Density-matrix bounds for ClBO as the B–Cl bond stretches, (8e, 8o)

The model geometry is linear, with these bond lengths in Å: B–O 1.20; B–Cl 1.69. From there B–Cl is set to r = 1.4, 1.69, 2, 2.5, 2.9, 3.4 and 4.2 Å, the pieces moving rigidly. At each point H is the Coulomb Hamiltonian of 8 electrons in the 8 natural orbitals of a ¹A₁ CASSCF/cc-pVDZ solution, with 11 inner orbitals (7 a₁, 2 b₁, 2 b₂) kept full. This finite model is defined by its integrals in double precision, and its lower bounds say nothing about the continuum.

Orbitals at 1.69 Å (C2v labels; main atomic weights):
1 (a₁): σ(B–Cl); Cl 3p 68%, B 2s 18%
2 (a₁): σ(B–O); O 2p 70%, B 2p 14%
3 (b₁), 4 (b₂): π(B–O); O 2p 76%, B 2p 22%
5 (b₁), 6 (b₂): π*(B–O); B 2p 61%, O 2p 21%, non-valence 15%
7 (a₁): σ*(B–O, B–Cl); B 2s 54%, O 2p 10%, non-valence 15%
8 (a₁): σ*(B–Cl); B 2p 36%, Cl 3p 20%, non-valence 25%

E(r) is H's lowest singlet eigenvalue, in millihartree (mEh) from −559.136 hartree. The correlation energy will mean its depth below the restricted Hartree–Fock solution of H that is reached from Φ, the closed-shell determinant of these orbitals with most weight in that state. How do the lower bounds hold up along this path, and do MP2 or coupled cluster fall below them?

Energy bounds are rounded outwards (lower ones down, upper ones up), and MP2, CCSD and CCSD(T) energies towards E. The bounds' gaps, and the percentages that follow, come from the printed numbers.

⟨H⟩ is linear in the one- and two-electron density matrices (the moments), so its minimum under conditions that every state obeys is a lower bound, here certified in interval arithmetic. The minimizing moments are called the optimum. With annihilators a, occupations n = a†a and their total N, ⟨B†B⟩ ≥ 0 for any linear combination B of monomials aa (D), a†a† (Q) or a†a (G). For aaa (T1) or a†aa (T2), the three-electron terms cancel in ⟨B†B + BB†⟩ ≥ 0. The moments are spin-invariant, and obey the sum rules ⟨X(N − 8)⟩ = ⟨XS_z⟩ = 0 for X = 1 or a†a.

Full CI gives the trial state Ψ (¹A₁), which is numerically exact, so the gaps below are the lower bounds' own slack.
r | natural occupations | weight of Φ | correlation energy | E ≤
1.4 Å | 1.99 1.98 1.96 1.96 0.04 0.04 0.02 0.01 | 0.95 | 120 | −35.039
1.69 Å | 1.99 1.98 1.96 1.96 0.04 0.04 0.02 0.01 | 0.94 | 128 | −128.517
2 Å | 1.98 1.96 1.96 1.96 0.04 0.04 0.04 0.02 | 0.93 | 140 | −105.700
2.5 Å | 1.98 1.95 1.95 1.85 0.16 0.05 0.05 0.02 | 0.87 | 165 | −35.219
2.9 Å | 1.98 1.95 1.95 1.65 0.36 0.05 0.05 0.02 | 0.78 | 196 | 1.390
3.4 Å | 1.98 1.95 1.95 1.36 0.64 0.05 0.05 0.02 | 0.64 | 241 | 20.380
4.2 Å | 1.98 1.95 1.95 1.11 0.89 0.05 0.05 0.02 | 0.52 | 295 | 26.201

Lower bounds, with each gap as a share of the correlation energy:
r | DQ | DQG | DQG+T1 | DQG+T1+T2
1.4 Å | −622 (489%) | −39.81 (4.0%) | −37.66 (2.2%) | −35.497 (0.38%)
1.69 Å | −768 (500%) | −135.32 (5.3%) | −131.89 (2.6%) | −129.055 (0.42%)
2 Å | −805 (500%) | −113.78 (5.8%) | −109.66 (2.8%) | −106.323 (0.45%)
2.5 Å | −853 (496%) | −45.83 (6.4%) | −40.21 (3.0%) | −35.970 (0.46%)
2.9 Å | −869 (444%) | −11.22 (6.4%) | −4.30 (2.9%) | 0.556 (0.43%)
3.4 Å | −866 (368%) | 6.57 (5.7%) | 14.41 (2.5%) | 19.472 (0.38%)
4.2 Å | −859 (300%) | 12.21 (4.7%) | 20.40 (2.0%) | 25.222 (0.33%)
mean seconds | 0.1 | 0.2 | 0.5 | 2.5

Next is the DQG optimum, uncertified. An eigenvalue is the least value of a condition's mean square over B with coefficients of norm 1 (– if above −10⁻⁵).
r | DQG gap | largest difference from Ψ's occupations | T1 eigenvalue | T2 eigenvalue | gap closed by T1
1.4 Å | 4.771 | 0.0031 | −0.0028 | −0.0037 | 45%
1.69 Å | 6.803 | 0.0042 | −0.0042 | −0.0053 | 50%
2 Å | 8.08 | 0.0061 | −0.0053 | −0.0069 | 51%
2.5 Å | 10.611 | 0.018 | −0.0088 | −0.012 | 53%
2.9 Å | 12.61 | 0.023 | −0.011 | −0.015 | 55%
3.4 Å | 13.81 | 0.016 | −0.012 | −0.019 | 57%
4.2 Å | 13.991 | 0.015 | −0.012 | −0.018 | 59%

At 1.69 Å, Ψ has the leading weights |22220000⟩ 0.944, |22111100⟩ 0.013, |22022000⟩ 0.0086 (digits are occupations of that point's natural orbitals, in order). The DQG optimum violates T1, for example on orbitals 1 [σ(B–Cl)], 2 [σ(B–O)], 7 [σ*(B–O, B–Cl)] and 8 [σ*(B–Cl)]. Take B₁ = a₈↑a₇↑a₂↑ and B₂ = a₈↑a₇↑a₁↑ (braces are anticommutators).
rounded mean of | Ψ | DQG
{B₁†, B₁} = n₂↑n₇↑n₈↑ + (1−n₂↑)(1−n₇↑)(1−n₈↑) = 1 − n₂↑ − n₇↑ − n₈↑ + n₂↑n₇↑ + n₂↑n₈↑ + n₇↑n₈↑ | 0.0010 | 0.0001
{B₂†, B₂} = n₁↑n₇↑n₈↑ + (1−n₁↑)(1−n₇↑)(1−n₈↑) | 0.0003 | 0.0000
{B₁†, B₂} = [n₇↑n₈↑ − (1−n₇↑)(1−n₈↑)]a†₂↑a₁↑ = −(1 − n₇↑ − n₈↑)a†₂↑a₁↑ | 0.0005 | 0.0014
In the last column B₂ has a mean square of about zero, which by Cauchy–Schwarz leaves no room for such a cross term. For B = B₁ − B₂, ⟨B†B + BB†⟩ = 0.0001 + 0.0000 − 2×0.0014 = −0.0027, against 0.0003 in Ψ. Alone, this 2×2 block gives E ≥ −135.12, closing 2.9% of the gap.

That optimum also violates T2, for example on orbitals 1 [σ(B–Cl)], 3 [π(B–O)], 7 [σ*(B–O, B–Cl)] and 8 [σ*(B–Cl)]. Take B₁ = a†₃↓a₇↑a₁↑ and B₂ = a†₃↓a₈↑a₁↑.
rounded mean of | Ψ | DQG
{B₁†, B₁} = n₁↑(1−n₃↓)n₇↑ + (1−n₁↑)n₃↓(1−n₇↑) = n₃↓ − n₁↑n₃↓ + n₁↑n₇↑ − n₃↓n₇↑ | 0.0075 | 0.0062
{B₂†, B₂} = n₁↑(1−n₃↓)n₈↑ + (1−n₁↑)n₃↓(1−n₈↑) | 0.0025 | 0.0000
{B₁†, B₂} = [n₁↑(1−n₃↓) − (1−n₁↑)n₃↓]a†₇↑a₈↑ = (n₁↑ − n₃↓)a†₇↑a₈↑ | −0.0038 | −0.0032
In the last column B₂ has a mean square of about zero, which by Cauchy–Schwarz leaves no room for such a cross term. For B = B₁ + 2B₂, ⟨B†B + BB†⟩ = 0.0062 + 4×0.0000 − 4×0.0032 = −0.0066, against 0.0023 in Ψ. Alone, this 2×2 block gives E ≥ −135.24, closing 1.2% of the gap.

At 4.2 Å, where the DQG gap is largest in mEh, Ψ has the leading weights |22220000⟩ 0.521, |22202000⟩ 0.420, |21120110⟩ 0.0077. The DQG optimum violates T2, for example on orbitals 2 [π(B–O)], 4 [σ(B–Cl)] and 5 [σ*(B–Cl)]. For B = a†₂↓a₅↑a₄↑, {B†, B} = (1−n₂↓)n₄↑n₅↑ + n₂↓(1−n₄↑)(1−n₅↑) = n₂↓ − n₂↓n₄↑ − n₂↓n₅↑ + n₄↑n₅↑ has the mean 0.002 in Ψ, but −0.005 in that optimum. Alone, this inequality gives E ≥ 12.45, closing 1.7% of the gap.

That optimum also violates T1, for example on orbitals 2 [π(B–O)] and 6 [π*(B–O)]. For B = a₆↑a₂↓a₂↑, {B†, B} = n₂↑n₂↓n₆↑ + (1−n₂↑)(1−n₂↓)(1−n₆↑) = 1 − n₂↑ − n₂↓ − n₆↑ + n₂↑n₂↓ + n₂↑n₆↑ + n₂↓n₆↑ has the mean 0.001 in Ψ, but −0.004 in that optimum. Alone, this inequality gives E ≥ 12.36, closing 1.1% of the gap.

MP2, CCSD (iterated from the CISD amplitudes) and CCSD(T) are floating-point values for the same H, on the restricted Hartree–Fock solution that Φ relaxes to. A value below a lower bound is marked with the first rung that shows it. A ? means that the printed bounds do not decide. Unmarked values lie above E.
r | HOMO–LUMO gap (hartree) | MP2 | CCSD | CCSD(T)
1.4 Å | 1.07 | −31.9 | −33.88 | −34.24
1.69 Å | 0.92 | −124.1 | −127.07 | −127.63
2 Å | 0.73 | −97.7 | −103.98 | −104.74
2.5 Å | 0.49 | −14.7 | −33.0 | −34.24
2.9 Å | 0.36 | 38.9 | 4.3 | 2.12
3.4 Å | 0.25 | 78.6 | 24.4 | 20.06 ?
4.2 Å | 0.17 | 86.7 | 31.3 | 23.6 < DQG+T1+T2
CCSD(T) is below this H's exact energy at 4.2 Å, by at least 25.222 − 23.6 = 1.622 mEh (0.55% of the correlation energy).

One point's lower bound and another's upper bound enclose E(4.2 Å) − E(1.69 Å), which the trial energies put at 154.718.
conditions | at least | at most | width over that
DQG | 12.21 − (−128.517) = 140.727 | 26.201 − (−135.32) = 161.521 | 13%
DQG+T1 | 20.40 − (−128.517) = 148.917 | 26.201 − (−131.89) = 158.091 | 5.9%
DQG+T1+T2 | 25.222 − (−128.517) = 153.739 | 26.201 − (−129.055) = 155.256 | 0.98%
DQG proves that 1.69 Å is the lowest of these points in this orbital space, whereas DQ cannot rule out 1.4 Å, 2 Å, 2.5 Å, 2.9 Å, 3.4 Å or 4.2 Å.